Quantum bond vibrations in a C₂₆H₁₆ skeleton with six six-membered rings

In a Su–Schrieffer–Heeger model without Coulomb terms, 26 π electrons in all, each of spin ½, move on 26 carbon atoms, bonded along 1–2–3–4–5–6–7–8–9–10–1, 4–9, 5–18–17–16–15–6, 7–14–13–12–11–8, 15–22–21–20–19–16, 20–26–25–24–23–21. The one-electron matrix h has −t on each of the 31 bonds, and each t is the coordinate of its own untruncated oscillator, with the potential (t − 1)²/κ and the quantum ω. In units of an unstrained bond's hopping, κ = 0.8 and ω = 0.05. Enclose the ground energy E, counted from the free oscillators' zero-point energy.

Bounds are rounded outwards (lower ones down, upper ones up), and both terms of a bond's energy are rounded so as to lower it. The tables' gaps come from the printed numbers.

At t = 1, det(x + h) = x²⁶ − 31x²⁴ + 419x²² − 3263x²⁰ + 16303x¹⁸ − 55071x¹⁶ + 129082x¹⁴ − 211908x¹² + 242630x¹⁰ − 190242x⁸ + 98446x⁶ − 31421x⁴ + 5415x² − 361. The occupied Hückel levels are −2.586, −2.332, −1.981, −1.971, −1.545, −1.447, −1.313, −1.201, −1.153, −0.908, −0.768, −0.720, −0.395, which before rounding give −36.641. A Lewis structure that doubles 1–10, 2–3, 4–9, 5–6, 7–14, 8–11, 12–13, 15–22, 16–19, 17–18, 20–26, 21–23, 24–25, at t = 1.8, gives E ≤ −13·2.8 = −36.4.

At any geometry the electrons' energy is at least −tr|X|, with X = h − μ, and tr|X| ≤ tr(A + XA⁻¹X)/2 for every matrix A > 0. That is quadratic in the t's, so H lies above a set of softened harmonic oscillators. For μ = 0 and a diagonal A, each atom adds −A/2. A bond gains −ct², with c the mean of 1/A on its two atoms, and its ground energy is −c/(1 − κc) + (ω/2)(√(1 − κc) − 1).
A = 2.4, as in McClelland's bound, gives E ≥ −26·1.2 − 31(0.625 + 0.0046) = −50.7176. Better, take A = 2.2 on the 16 atoms with two bonds and 2.6 on the ten atoms with three bonds:
ten bonds of type 2–2: c = 5/11, 1 − κc = 7/11, energy −0.7143 − 0.0051
twelve bonds of type 2–3: c = 60/143, 1 − κc = 95/143, energy −0.6316 − 0.0047
nine bonds of type 3–3: c = 5/13, 1 − κc = 9/13, energy −0.5556 − 0.0042
So E ≥ −(16·2.2 + 10·2.6)/2 − 10·0.7194 − 12·0.6363 − 9·0.5598 = −50.4678.

From above, relaxing the bonds to t = 1 + κp, with p the bond order, moves the levels to −3.72, −3.41, −2.96, −2.92, −2.29, −2.17, −1.94, −1.78, −1.69, −1.38, −1.19, −1.10, −0.69, at an elastic cost of 8.926. From the unrounded levels, that determinant gives E ≤ −45.525, and mixing in states with one phonon and one electron–hole pair gives E ≤ −45.579 (70 ms). The unrounded levels' HOMO–LUMO gap goes from 0.791 to 1.375. The tables give upper minus lower bound relative to the upper bound's gain over Hückel, here 8.938. The choice A = |X|, with μ at the Fermi level, makes the inequality exact at one geometry. At the relaxed one its diagonal is 2.03, 2.03, 1.98, 2.27, 2.24, 2.19, 2.28, 2.26, 2.27, 1.99, 1.99, 2.03, 2.03, 1.98, 2.29, 2.31, 1.96, 1.99, 1.87, 2.32, 2.31, 1.87, 1.96, 2.02, 2.02, 1.96. The first two rows are worked above, and each later bound is a separate certificate with a full matrix A.
A | E ≥ | gap
a number | −50.7176 | 57%
by number of bonds | −50.4678 | 55%
|X| with every t ≈ 1.47 | −45.923 | 3.8%
|X| at the relaxed geometry | −45.739 | 1.8%
optimized (30 ms) | −45.738 | 1.8%

At the relaxed geometry the comparison potential touches the true one and is convex, so for classical nuclei that geometry is the global minimum (to 10⁻⁶ in energy). The optimized A leaves frequencies of 0.60 to 0.83 times ω. Against the determinant it loses 0.213, 0.58% of that in the potential's minimum and 99.42% in zero-point energy, while the phonon admixture gains 0.054. Uncertified:
bonds | Hückel p | relaxed t | mean t in the lower bound
1–2, 12–13 | 0.63 | 1.49 | 1.49
1–10, 11–12 | 0.69 | 1.57 | 1.56
2–3, 13–14 | 0.70 | 1.57 | 1.57
3–4 | 0.60 | 1.47 | 1.47
4–5 | 0.44 | 1.33 | 1.33
4–9 | 0.56 | 1.47 | 1.46
5–6 | 0.61 | 1.53 | 1.52
5–18 | 0.53 | 1.39 | 1.39
6–7 | 0.46 | 1.34 | 1.34
6–15 | 0.48 | 1.36 | 1.36
7–8 | 0.55 | 1.46 | 1.46
7–14 | 0.59 | 1.47 | 1.47
8–9 | 0.44 | 1.32 | 1.32
8–11, 9–10 | 0.60 | 1.48 | 1.47
15–16 | 0.49 | 1.40 | 1.40
15–22 | 0.63 | 1.52 | 1.51
16–17 | 0.51 | 1.38 | 1.38
16–19 | 0.62 | 1.51 | 1.51
17–18 | 0.76 | 1.64 | 1.63
19–20 | 0.60 | 1.49 | 1.48
20–21 | 0.49 | 1.41 | 1.40
20–26, 21–23 | 0.54 | 1.40 | 1.40
21–22 | 0.59 | 1.48 | 1.48
23–24, 25–26 | 0.73 | 1.62 | 1.61
24–25 | 0.59 | 1.43 | 1.43

one change | range of relaxed t | E ≥, relaxed A | E ≥, optimized A | E ≤ | gap
ω = 0.03 | as above | −45.654 | −45.654 | −45.558 | 1.1%
ω = 0.3 | as above | −46.807 | −46.766 | −45.809 | 10%
ω = 0.5 | as above | −47.660 | −47.554 | −45.960 | 17%
ω = 1 | as above | −49.794 | −49.424 | −46.260 | 33%
κ = 0.1 | 1.04 to 1.08 | −37.781 | −37.781 | −37.756 | 2.2%
κ = 0.2 | 1.09 to 1.15 | −38.919 | −38.919 | −38.872 | 2.1%
κ = 0.3 | 1.13 to 1.23 | −40.057 | −40.057 | −39.988 | 2.1%
κ = 1.2 | 1.47 to 1.99 | −50.289 | −50.287 | −50.068 | 1.6%
κ = 1.5 | 1.56 to 2.26 | −53.709 | −53.706 | −53.448 | 1.5%